Bounds from the relative motion of a pair: 6 spin-polarized electrons in a 2D trap at coupling 1

In the 2D continuum and in oscillator units, 6 spin-polarized electrons have H = Σ (pᵢ² + rᵢ²)/2 + Σ 1/rᵢⱼ, with 15 pairs. Bound the lowest energy E.

Final and intermediate bounds are rounded outwards (lower ones down, upper ones up), with their coefficients rounded in the safe direction. Gaps come from the printed bounds.

1. Hall and Post's identity. Σ pᵢ² = ((Σ pᵢ)² + Σ (pᵢ − pⱼ)²)/6, and the same holds for positions. So H is the centre of mass, at 1, plus 1/3 of a sum over pairs of h = −∇² + r²/4 + 3/r. All 15 pairs are odd in r.

2. The pair. If φu > 0 and Q = r(h − ε)(φu)/φ ≥ 0, then h ≥ ε at that angular momentum, by Barta's inequality. The polynomial u is the series solution of Q = 0, cut off and rounded down.
Odd pairs are lowest at ℓ = 1.
ε = 3.58, φ = r·exp(−0.225r²): Q = −ru″ − (3 − 0.9r²)u′ + (3 − 1.78r + 0.0475r³)u.
Then u = 1 + r gives Q ≥ 1.22r − 0.88r² + 0.0475r³ + 0.0475r⁴ ≥ r(r − 2.18)²(0.2546 + 0.0475r), term by term.
Hence E ≥ 1 + 5·3.58 = 18.9.

3. A tangent instead. 1/r is convex in r², so 1/r ≥ 3/(2d) − r²/(2d³) for any d > 0, which leaves a solvable oscillator. The sum of rᵢⱼ² is the particle number times the sum of squared distances from the centre of mass, so only the relative modes soften, to a frequency Ω. Here Ω² = 1 − 6/d³ and the constant is 22.5/d. Filling shells, the relative modes give at least 13Ω. At and near the optimized d:
d = 2.3: Ω = √(1 − 6/2.3³) ≥ 0.7119 and E ≥ 1 + 13·0.7119 + 22.5/2.3 ≥ 20.037
d = 2.55: Ω = √(1 − 6/2.55³) ≥ 0.7988 and E ≥ 1 + 13·0.7988 + 22.5/2.55 ≥ 20.207
d = 3.2: Ω = √(1 − 6/3.2³) ≥ 0.9038 and E ≥ 1 + 13·0.9038 + 22.5/3.2 ≥ 19.780

4. A trial state. Fill the unit oscillator's orbitals, labelled by right and left circular quanta: (0,0) (1,0) (0,1) (2,0) (1,1) (0,2) for all spins parallel. The pair distribution follows from the form factors ⟨a|e^(ik·r)|b⟩, quoted without e^(−x/2), where x = k²/2. Each mode contributes the Laguerre polynomial Lₙ(y) on the diagonal, and the squared modulus (m!/n!)y^(n−m)[Lₘ^(n−m)(y)]² between m < n quanta, with y = x/2.
The diagonal form factors sum to 6 − 4x + x²/2, whose square is 36 − 48x + 22x² − 4x³ + x⁴/4.
Exchange removes the sum of all squared moduli, 6 + 4x² − x³ + x⁴/4.
Halving the rest, Σ⟨e^(ik·rᵢⱼ)⟩ = (15 − 24x + 9x² − 3x³/2)e^(−x). By Fourier transformation, xʲe^(−x) adds to ⟨rˢ⟩ the Gaussian's value times (−s/2)(1 − s/2)…(j − 1 − s/2).
In Σ⟨1/rᵢⱼ⟩ the powers of x count as 1, 1/2, 3/4, 15/8 times √(π/2), which gives (15 − 12 + 27/4 − 45/16)·√(π/2) ≤ 8.6949.
No particle can lose a quantum, so the centre of mass is in its ground state, and the relative motion has the oscillator energy 8 + 5 = 13, half of it kinetic.

5. The upper bound. Stretching only the relative coordinates by t gives ⟨H⟩ ≤ 1 + 13/(2t²) + 13t²/2 + 8.6949/t. At t = 1.15, E ≤ 22.072.

Result: 20.207 ≤ E ≤ 22.072. Relative to the trial energy's rise above the free level, 22.072 − 14 = 8.072, the gaps are 39.3% (last polynomial) and 23.1% (tangent). The pair's numerical solution, which guided each ε, would raise 18.9 to 19.233 (uncertified).

Second case. 6 spin-polarized electrons have H = Σ (pᵢ² + rᵢ²)/2 + Σ 1.7/rᵢⱼ, with 15 pairs.

1. Hall and Post's identity. Σ pᵢ² = ((Σ pᵢ)² + Σ (pᵢ − pⱼ)²)/6, and the same holds for positions. So H is the centre of mass, at 1, plus 1/3 of a sum over pairs of h = −∇² + r²/4 + 5.1/r. All 15 pairs are odd in r.

2. The pair.
Odd pairs are lowest at ℓ = 1.
ε = 4.44, φ = r·exp(−0.195r²): Q = −ru″ − (3 − 0.78r²)u′ + (5.1 − 2.88r + 0.0979r³)u.
Then u = 1 + 1.7r gives Q ≥ 5.79r − 3.57r² + 0.0979r³ + 0.166r⁴ ≥ r(r − 2.49)²(0.9245 + 0.166r), term by term.
ε = 4.579, φ = r·exp(−0.24r²): Q = −ru″ − (3 − 0.96r²)u′ + (5.1 − 2.659r + 0.0196r³)u.
Then u = 1 + 1.7r + 0.75r² gives Q ≥ 0.011r + 0.936r² − 0.535r³ + 0.0333r⁴ + 0.0147r⁵ ≥ r²(r − 2.81)²(0.1159 + 0.0147r), term by term.
The first polynomial gives E ≥ 1 + 5·4.44 = 23.2, and the last E ≥ 1 + 5·4.579 ≥ 23.89.

3. A tangent instead. Here Ω² = 1 − 10.2/d³ and the constant is 38.25/d. Filling shells, the relative modes give at least 13Ω. At and near the optimized d:
d = 2.4: Ω = √(1 − 10.2/2.4³) ≥ 0.5120 and E ≥ 1 + 13·0.5120 + 38.25/2.4 ≥ 23.59
d = 2.7: Ω = √(1 − 10.2/2.7³) ≥ 0.6941 and E ≥ 1 + 13·0.6941 + 38.25/2.7 ≥ 24.18
d = 3.4: Ω = √(1 − 10.2/3.4³) ≥ 0.8605 and E ≥ 1 + 13·0.8605 + 38.25/3.4 ≥ 23.43

4. A trial state. As in the last case.

5. The upper bound. Stretching only the relative coordinates by t gives ⟨H⟩ ≤ 1 + 13/(2t²) + 13t²/2 + 14.782/t. At t = 1.25, E ≤ 27.15.

Result: 24.18 ≤ E ≤ 27.15. Relative to the trial energy's rise above the free level, 27.15 − 14 = 13.15, the gaps are 30.0% (first polynomial), 24.8% (last polynomial) and 22.6% (tangent). The pair's numerical solution would raise 23.89 to 24.05 (uncertified).

Third case. 6 spin-polarized electrons have H = Σ (pᵢ² + rᵢ²)/2 + Σ 2.3/rᵢⱼ, with 15 pairs.

1. Hall and Post's identity. Σ pᵢ² = ((Σ pᵢ)² + Σ (pᵢ − pⱼ)²)/6, and the same holds for positions. So H is the centre of mass, at 1, plus 1/3 of a sum over pairs of h = −∇² + r²/4 + 6.9/r. All 15 pairs are odd in r.

2. The pair.
Odd pairs are lowest at ℓ = 1.
ε = 5.07, φ = r·exp(−0.16r²): Q = −ru″ − (3 − 0.64r²)u′ + (6.9 − 3.79r + 0.1476r³)u.
Then u = 1 + 2.3r gives Q ≥ 12.0r − 7.25r² + 0.147r³ + 0.339r⁴ ≥ r(r − 2.53)²(1.862 + 0.339r), term by term.
ε = 5.28, φ = r·exp(−0.22r²): Q = −ru″ − (3 − 0.88r²)u′ + (6.9 − 3.52r + 0.0564r³)u.
Then u = 1 + 2.3r + 1.54r² gives Q ≥ 0.03r + 4.554r² − 2.654r³ + 0.1297r⁴ + 0.08685r⁵ ≥ r²(r − 2.74)²(0.6056 + 0.08685r), term by term.
ε = 5.347, φ = r·exp(−0.245r²): Q = −ru″ − (3 − 0.98r²)u′ + (6.9 − 3.387r + 0.0099r³)u.
Then u = 1 + 2.3r + 1.56r² + 0.348r³ gives Q ≥ 0.003r + 0.0079r² + 0.1849r³ − 0.1328r⁴ + 0.01544r⁵ + 0.003445r⁶ ≥ r³(r − 2.4)²(0.0319 + 0.003445r), term by term.
The first polynomial gives E ≥ 1 + 5·5.07 = 26.35, and the last E ≥ 1 + 5·5.347 ≥ 27.73.

3. A tangent instead. Here Ω² = 1 − 13.8/d³ and the constant is 51.75/d. Filling shells, the relative modes give at least 13Ω. At and near the optimized d:
d = 2.6: Ω = √(1 − 13.8/2.6³) ≥ 0.4635 and E ≥ 1 + 13·0.4635 + 51.75/2.6 ≥ 26.92
d = 2.9: Ω = √(1 − 13.8/2.9³) ≥ 0.6589 and E ≥ 1 + 13·0.6589 + 51.75/2.9 ≥ 27.41
d = 3.6: Ω = √(1 − 13.8/3.6³) ≥ 0.8391 and E ≥ 1 + 13·0.8391 + 51.75/3.6 ≥ 26.28

4. A trial state. As in the last case.

5. The upper bound. Stretching only the relative coordinates by t gives ⟨H⟩ ≤ 1 + 13/(2t²) + 13t²/2 + 19.999/t. At t = 1.3, E ≤ 31.22.

Result: 27.73 ≤ E ≤ 31.22. Relative to the trial energy's rise above the free level, 31.22 − 14 = 17.22, the gaps are 28.3% (first polynomial), 20.3% (last polynomial) and 22.1% (tangent). The pair's numerical solution would raise 27.73 to 27.78 (uncertified).